A moment bootstrap for the spinless t–V model on the dimerized chain at n = 1/2

Spinless fermions move on an infinite one-dimensional lattice with sites A and B in each cell. Each cell's bonds, with the far end's cell offset in brackets, are of two types:
  α (strong): A–B, with t = 1, V = −1
  β (weak): B–A(1), with t = 0.3, V = −0.3
Each site has two bonds.

  H = Σ_bonds [−t T_ij + V q_i q_j],

with T_ij = c†_i c_j + h.c. and q_i = n_i − ½. There are n = 1/2 fermions per site, or 1 per cell, and e is the ground-state energy per site. Which families of operators raise the lower bound on e most?

Bounds on e are rounded outwards (lower ones down, upper ones up), and a tiny safety margin can shift even round values. Gaps and percentages come from the rounded bounds.

For any operators O_a, the matrix ⟨O_a† O_b⟩ is positive semidefinite. The expectation values (moments) of a ground state averaged over the symmetries of H, particle–hole included, obey this. So the least energy of all symmetric moments that do, and that have the given density, is a lower bound, which a sum of squares certifies. Sites are named by position, so B1 is site B of cell 1. The equation of motion
  [c(A1), H] = −0.3 c(B0) − c(B1) − 0.3 q(B0) c(A1) − q(B1) c(A1)
suggests which O to try.

Positive density matrices on single bonds, kept throughout, give e ≥ −0.487501. At that optimum the amplitudes g = ⟨c†_i c_j⟩ around a site have Σg² = 2 × 0.500² ≈ 0.500, above Pauli's limit ⟨n⟩(1 − ⟨n⟩) = 0.500 × 0.500 ≈ 0.250. Operators are taken from windows: those of radius 0 to 15, counted in bonds, around the sites A0 B0 A1 B1 A2 B2 A3 B3 hold 8, 10, 12, 14, …, 36 and 38 sites. Taking as O every c_i and c†_i in the largest window gives −0.418158. With windows of radius 0, 1, 2, 3, 5, 8, 12 and 15 this bound is −0.418311, −0.418190, −0.418165, −0.418160, −0.418158, −0.418158, −0.418158 and −0.418158.

Upper bounds come from trial states. Uncorrelated sites, filled at random, have energy 0. A Hartree–Fock state with about equal densities on all sites gives e ≤ −0.394308. A matrix-product state of bond dimension 16 gives e ≤ −0.395772. A gap is the distance from a lower bound to −0.395772, relative to the energy 0.395772 gained over the uncorrelated sites.

Each round now tries every remaining family and keeps the best. One-site operators fill the window of radius 7, and the others that of radius 6, which has 19 bonds. Here a pair i, j is a bond; a triple i, j, k is any three connected sites; l is two bonds from i. Adjoints are included. The 6-site ρ is the density matrix of the sites A0 B0 A1 B1 A2 B2. A ground state also has ⟨[H, O]⟩ = 0, which is tried for number-conserving O of low degree whose equation needs no new moments. Each entry is the rise of the rounded lower bound, in percent of the distance 0.022386 from −0.418158 to the upper bound, and 0 stands for anything under 0.05.
family | new moments at first | round 1 | round 2 | round 3
{n_i, c†_i c_j} | 80 | 87.3 | 0 | 0
c_i c_j | 26 | 0 | 0 | 0
q_i c_j | 103 | 97.2 | 1.7 | 0.2
q_i q_j | 26 | 0 | 0 | 0
c†_i c_j c_k | 175 | 82.4 | 1.7 | kept
q_i q_j c_k | 178 | 91.1 | 1.7 | 0.1
c_i c_j c_k | 19 | 0 | 0 | 0
c†_i c_l | 50 | 0 | 0 | 0
c_i c_l | 26 | 0 | 0 | 0
6-site ρ | 133 | 97.9 | kept | kept
⟨[H, O]⟩ = 0 | 0 | no equations | 0.3 | 0
Most of what q_i c_j offered in round 1 is also supplied by 6-site ρ. Most of what q_i q_j c_k offered in round 1 is also supplied by 6-site ρ.

In the ladder each row adds to those above it. The last columns are some uncertified means at one optimum. Sums and limits use their unrounded values.
added | moments | largest matrix | seconds for this solve alone | lower bound | gap | T_ij on α | q_i q_j on α | T_ij on β | q_i q_j on β | Σg² | Pauli's limit
bonds only | 4 | 2 | <0.1 | −0.487501 | 23% | 1.000 | −0.250 | 1.000 | −0.250 | 0.500 | 0.250
c_i | 39 | 38 | <0.1 | −0.418158 | 5.7% | 0.977 | −0.239 | 0.152 | 0.174 | 0.244 | 0.250
6-site ρ | 172 | 38 | <0.1 | −0.396245 | 0.12% | 0.922 | −0.211 | 0.276 | −0.003 | 0.232 | 0.250
c†_i c_j c_k | 325 | 92 | 0.2 | −0.395856 | 0.021% | 0.926 | −0.213 | 0.269 | −0.005 | 0.232 | 0.250
q_i c_j | 497 | 130 | 0.5 | −0.395806 | 0.0086% | 0.926 | −0.214 | 0.267 | −0.005 | 0.232 | 0.250
all the others at once | 1103 | 184 | 2 | −0.395797 | 0.0063% | 0.927 | −0.214 | 0.267 | −0.005 | 0.233 | 0.250

From the bound −0.395806 after round 3, leaving out c_i costs 0.000116; 6-site ρ costs 0.000106; c†_i c_j c_k costs 0.000064; q_i c_j costs 0.000050.

Result: −0.395797 ≤ e ≤ −0.395772, a gap of 0.0063%.